Lower bounds from smaller clusters, for charges (+5, −1, −2, −2) of masses (1, 1, 1, 1)

Four point charges move in continuous three-dimensional space, with H = Σ pᵢ²/2mᵢ + Σᵢ<ⱼ qᵢqⱼ/rᵢⱼ and ħ = 1. Particles 1 to 4 have charges +5, −1, −2, −2 and masses 1, 1, 1, 1. E is the bottom of the spectrum, at zero total momentum, with identical particles symmetric in space. Labels such as 12 name groups of particles. Bound E by splitting H.

Bounds are rounded outwards (lower ones down, upper ones up). Gaps, and percentages of them, come from the printed numbers.

If H is split into pieces, E is at least the sum of their ground energies. An attraction −g/r with kinetic energy νk²/2, where the momentum k is conjugate to the separation, has the ground energy −g²/(2ν). An isolated pair has ν = 1/mᵢ + 1/mⱼ:
attracting pairs | g | ν | energy alone
12 | 5 | 2 | −6.25
13, 14 | 10 | 2 | −25

Drop the repulsions (23, 24, 34) and divide each particle's kinetic energy equally among its attractions. Rounded down, the pairs get ν₁₂ = ν₁₃ = ν₁₄ = 4/3, so E ≥ −½[25/(4/3) + 2 × 100/(4/3)] ≥ −84.38. Better, particle 1 gives 0.5 to 13 and 0.5 to 14. Then ν₁₂ = 1; ν₁₃ = ν₁₄ = 1.5, and E ≥ −½[25/1 + 2 × 100/1.5] ≥ −79.17.

At zero total momentum p₁ can be eliminated, and any combination Σcₙpₙ with cⱼ − cᵢ = 1 (and c₁ = 0) is conjugate to the separation of i and j. A semidefinite program picks
k₁₂ = p₂ + 0.122p₃ + 0.122p₄, ν₁₂ = 1.554
k₁₃ = 0.347p₂ + p₃ + 0.264p₄, ν₁₃ = 1.846
k₁₄ = 0.347p₂ + 0.264p₃ + p₄, ν₁₄ = 1.846
To three decimals, Σνk² is 1.999p₂² + 1.998p₃² + 1.998p₄² + 1.999p₂·p₃ + 1.999p₂·p₄ + 1.996p₃·p₄, and twice the kinetic energy is 2p₂² + 2p₃² + 2p₄² + 2p₂·p₃ + 2p₂·p₄ + 2p₃·p₄. Unrounded, the latter minus the former is positive semidefinite. So E ≥ −½[25/1.554 + 2 × 100/1.846] ≥ −62.22.

A triple can also keep part of a repulsion. Each takes a positive part of the kinetic form, which fixes its three ν (rounded here, with their shares of the isolated values; the rest of each is spent in triples that lack that pair). Its energy is at least inf (hφ)/φ for its Hamiltonian h and any φ > 0 (Barta). Here log φ is a polynomial of 255 terms in compactified distances, and Bernstein expansions verify the infimum. With optimized shares:
123 (and likewise 124): potential −2.5/r₁₂ − 1.9/r₁₃ + 2/r₂₃, with ν₁₂ = 0.8486 (42%), ν₁₃ = 0.4026 (20%), ν₂₃ = 0.5984 (30%). Its pair 13 alone would have −4.483, and the triple is above −4.834.
134: potential −8.1/r₁₃ − 8.1/r₁₄ + 4/r₃₄, with ν₁₃ = 1.588 (79%), ν₁₄ = 1.588 (79%), ν₃₄ = 1.420 (71%). Its pair 13 alone would have −20.66, and the triple is above −30.788.
So E ≥ −2 × 4.834 − 30.788 ≥ −40.46.

From above, 200 correlated Gaussians give E ≤ −40.03, in ball arithmetic. Relative to that energy:
pieces | E ≥ | gap | seconds
pairs, equal shares | −84.38 | 111% | –
pairs, tuned shares | −79.17 | 98% | –
pairs, mixed momenta | −62.22 | 55% | 0.02
triples | −40.46 | 1.1% | 51
Thus −40.46 ≤ E ≤ −40.03, from the row for triples. Triples close 98% of the gap that pairs leave.

The rest is uncertified. The triples' own trial energies add up to −40.33, so up to about 30% of their gap comes from bounding them, and the rest from the splitting. With the repulsions dropped, the best triples would give about −61.5. In the Gaussian state the repulsion is 3.88 (23, 24) and 11.4 (34), or 69% of the pairs' gap of 22.19. Each triple's mean in that state exceeds its bound. The last column is the loss, relative to |E|, of the best splitting without that triple and its copies.
triple | mean | excess, over all copies | loss without it
123 (×2) | −4.681 | 0.306 | 19%
134 | −30.673 | 0.115 | 34%

The relaxations' optimal ⟨1/r⟩, beside the Gaussian state's:
pairs | coupling | pairs' optimum | triples' optimum | Gaussians
12 | −5 | 3.22 | 1.3 | 1.05
13, 14 | −10 | 5.42 | 4.5 | 4.50
23, 24 | +2 | dropped | 1.1 | 0.969
34 | +4 | dropped | 2.8 | 2.85